Frustrated array of π junctions at offset charge 1/2 on the face-centred cubic lattice: moment bootstrap

On the infinite face-centred cubic lattice, each site has a phase θ and an integer charge n = −i∂/∂θ. A site has 12 neighbours. With ν = n − 1/2 and θ_ij = θ_i − θ_j,
H = ½ Σ ν_i² + 0.05 Σ_⟨ij⟩ cos θ_ij.
Bound the ground-state energy per site, e.

Bounds and proved ranges are rounded outwards (lower ends down, upper ends up). Gaps come from the rounded bounds.

A first lower bound is an uncertainty relation. Let C + iS = −0.05 Σ_j exp i(θ − θ_j) around a site, so that C² + S² ≤ 0.36. For A = ν − i(2/3)S, A†A ≥ 0 reads ν² ≥ (2/3)C − (4/9)S². A site's energy is at least ½ν² − ½C ≥ (2/9)C² − (1/6)C − 0.08, so e ≥ −0.11125. Using instead ν² ≥ 1/4 and C ≤ 0.6 gives −0.175.

Trial states give the upper bounds 0.0974 from a mean-field product with ⟨n⟩ = 0.50 and |⟨exp iθ⟩| = 0.55; 0.0960 from a product of clusters of 4 sites.

The bootstrap works with the moments of a large periodic lattice's ground state, which stays a ground state when averaged over the space group, complex conjugation, the global phase and (θ, ν) → (−θ, −ν). Let 1 be a neighbour of site 0, with a prime for another such neighbour, and average over the choices. Products are Weyl-ordered. Then
e = ½⟨ν²⟩ + 0.3⟨cos(θ₀ − θ₁)⟩.
Minimizing this under constraints that the ground state obeys gives a lower bound. For any operators O, the matrix ⟨O†O′⟩ is positive (positivity), and ⟨[H, O]⟩ = 0 (stationarity). As no O can lower the energy, the matrix G(O, O′) = ½⟨O†[H, O′] + O′†[H, O]⟩ is positive too (stability). For example,
⟨[H, ν₀ exp i(θ₀ − θ₁)]⟩ = 0.025 + 0.275⟨cos(θ₁ − θ₁′)⟩ − ⟨ν₀ν₁ cos(θ₀ − θ₁)⟩ + ⟨ν₀² cos(θ₀ − θ₁)⟩ − 0.025⟨cos(2θ₀ − 2θ₁)⟩ − 0.275⟨cos(2θ₀ − θ₁ − θ₁′)⟩ = 0
G(ν, ν) = −0.3⟨cos(θ₀ − θ₁)⟩
G(exp(iθ), exp(iθ)) = 1/2
G(ν exp(iθ), ν exp(iθ)) = 1/8 + (3/2)⟨ν²⟩ − 0.3⟨cos(θ₀ − θ₁)⟩
G(exp(iθ), ν exp(iθ)) = 1/4 + ⟨ν²⟩

The first rung is positivity for the operators 1, ν₀, and ν_j and exp ±iθ_0j for the 12 neighbours j of site 0. Later rungs add stationarity and stability, which grow with the moments in use, and these groups of operators (not counting any that the first rung has):
phases (13 operators): exp iθ within one step
doubles (24 operators): exp 2iθ_ij on bonds at site 0
kicks (74 operators): exp iθ_i times 1, ν_i, ν_j or exp iθ_ij on the same bonds
currents (48 operators): ν_i exp ±iθ_ij there
integers: ⟨O†N(N − 1)O′⟩ is positive for phase factors O, as N = n₀ or n₀ + n_j is a whole number
Each dual certificate is checked in interval arithmetic. Its residual is controlled by a priori bounds from ⟨ν²⟩ ≤ 0.86, which holds because e is at most the energy of n = 0.

Each row keeps the earlier constraints. Where there was a choice, the first column shows the gap that each candidate would leave, and the best was taken. Gaps to 0.0960 are relative to the best trial state's gain over the state n = 0, which is 1/8 − 0.0960 = 0.0290.
gap if added | added | moments | largest matrix | e ≥ | gap | seconds (other candidates excluded)
– | first rung | 14 | 38 | −0.0286 | 430% | 0.02
phases 430%, doubles 430%, kicks 363%, currents 363%, integers 174%, stationarity 430%, stability 430% | integers | 122 | 38 | 0.0454 | 174% | 0.03
phases 174%, doubles 174%, kicks 94%, currents 111%, stationarity 174%, stability 174% | kicks | 139 | 74 | 0.0688 | 94% | 0.1
phases 94%, doubles 94%, currents 91%, stationarity 84%, stability 83% | stability | 335 | 74 | 0.0720 | 83% | 0.5
phases 83%, doubles 83%, currents 74%, stationarity 76% | currents | 335 | 86 | 0.0745 | 74% | 1
phases 74%, doubles 74%, stationarity 70% | stationarity | 335 | 86 | 0.0757 | 70% | 2
phases 70%, doubles 70% | doubles | 428 | 110 | 0.0757 | 70% | 2
– | phases | 428 | 110 | 0.0757 | 70% | 2
The last rung has 34 stationarity equations. Its gap is 359% without integers, 84% without stability, 76% without kicks, 76% without currents, 74% without stationarity and still 70% without doubles or without phases.

Some optimal moments of the first and last rungs follow. They are uncertified, and quantities at an optimum use their unrounded values. Extremizing a moment on the last rung, with the energy held below the best trial state's, proves a range for it. A dash marks a first-rung moment that isn't in e.
moment | first rung | last rung | proved range
⟨ν²⟩ | 0.034 | 0.254 | 0.250 to 0.302
⟨cos(θ₀ − θ₁)⟩ | −0.151 | −0.172 | −0.183 to −0.098
⟨ν₀ν₁⟩ | – | −0.02 | −0.09 to 0.18
⟨cos(2θ₀ − 2θ₁)⟩ | – | 0.01 | −0.08 to 0.09
At the last optimum, G(exp(iθ), ν exp(iθ))² ≤ G(exp(iθ), exp(iθ)) G(ν exp(iθ), ν exp(iθ)) reads 0.504² ≤ 0.500 × 0.558. In all, 0.0757 ≤ e ≤ 0.0960.

With integers, kicks, stability, currents and stationarity added, at other Josephson couplings:
factor | e ≥ | trial state's e | ⟨ν²⟩
1/4 | 0.1133 | 0.1183 | 0.250 to 0.262
1/2 | 0.1012 | 0.1113 | 0.250 to 0.274
2 | 0.019 | 0.062 | 0.25 to 0.37
4 | −0.107 | −0.024 | 0.25 to 0.50